The order of the levels of a one-electron model of Po

In the continuum in three dimensions, H = −½∇² + V(r) in atomic units, with V(r) = −(1 + 83/(1 + 4.4(e^(1.4r) − 1)))/r. The parameters are round model values. A level's label starts with its number of radial nodes plus ℓ + 1. In what order do the bound levels come, as 84 spin-½ particles fill them, and how short a proof does each step have?

Bounds are rounded outwards (lower ones down, upper ones up), and each staircase's heights away from the curve that it bounds, sometimes with an extra margin. Gaps between levels come from the printed numbers.

At a fixed energy ε, w = √r times the radial function obeys w″ = Qw in the variable ln r, with Q = (ℓ + ½)² + 2r²(V − ε). By Sturm's theorem its zeros count the sector's levels below ε, and raising Q can only remove zeros. So a staircase above Q can prove that one level is below ε, and a staircase below Q that the next is above. The table lists consecutive levels from a validated integration, leaving out the deepest, with the running number of states. It then gives the gap to the next level, between the middles of their intervals and relative to the lower one's binding energy, a separating ε, and the fewest steps found for the two staircases, with at most 60 each and round radii.

level | E between | states | gap | ε | steps
4d | −16.27 and −16.26 | 46 | 62% | −9 | 12 + 8
4f | −6.235 and −6.234 | 60 | 24% | – | none found
5s | −4.763 and −4.762 | 62 | 29% | – | none found
5p | −3.404 and −3.403 | 68 | 66% | −1.8 | 23 + 29
5d | −1.153 and −1.152 | 78 | 63% | −0.8 | 48 + 41
6s | −0.4219 and −0.4218 | 80 | 54% | – | none found
6p | −0.1959 and −0.1958 | 86 | 51% | – | none found
7s | −0.09674 and −0.09673 | 88 | 31% | – | none found
7p | −0.06636 and −0.06635 | 94 | 14% | – | none found
6d | −0.05705 and −0.05704 | 104 | – | – | –
In this model the 84 particles leave two places free in 6p.

One of these pairs of staircases is written out below. On a step of height ±k², let a be k times its length in ln r. Then y = w′/w becomes k(y + k tanh a)/(k + y tanh a) for +k², and k(y − k tan a)/(k + y tan a) for −k². A finite first step starts w at y = k, and the last step adds a zero if it's entered with y < −k. A wall is an infinitely high step, which starts w at zero or ends the count. Each row gives the radius where a step ends, its height (proved in interval arithmetic), a, the new y and the zeros so far. The proof itself uses unrounded a and y.

For 4d < −9, Q = 6.25 − 2r + 18r² − 830r/(22e^(1.4r) − 17), and a staircase above Q must give at least two zeros:
r | height | a | y | zeros
0.037 | 6.26 | – | 2.502 | 0
0.058 | 1.23 | 0.4985 | 1.477 | 0
0.077 | −0.82 | 0.2566 | 0.8680 | 0
0.097 | −2.31 | 0.3509 | 0.2577 | 0
0.125 | −3.59 | 0.4805 | −0.6816 | 0
0.185 | −4.98 | 0.8749 | −5.286 | 0
0.42 | −6.83 | 2.143 | −0.2960 | 1
0.51 | −5.24 | 0.4444 | −1.477 | 1
0.62 | −2.6 | 0.3149 | −2.854 | 1
0.79 | 2.66 | 0.3952 | −6.547 | 1
1.3 | 24.99 | 2.490 | 5.540 | 2
∞ | wall | – | – | 2

For 4f > −9, Q = 12.25 − 2r + 18r² − 830r/(22e^(1.4r) − 17), and a staircase below Q must give no zeros:
r | height | a | y | zeros
0.094 | 2.58 | – | 1.606 | 0
0.13 | 0.8 | 0.2900 | 1.234 | 0
0.165 | −0.37 | 0.1450 | 0.8832 | 0
0.21 | −1.3 | 0.2750 | 0.4608 | 0
0.44 | −1.85 | 1.006 | −1.099 | 0
0.57 | −0.54 | 0.1902 | −1.741 | 0
0.78 | 2.11 | 0.4556 | −2.295 | 0
∞ | 8.31 | – | k ≈ 2.883 | 0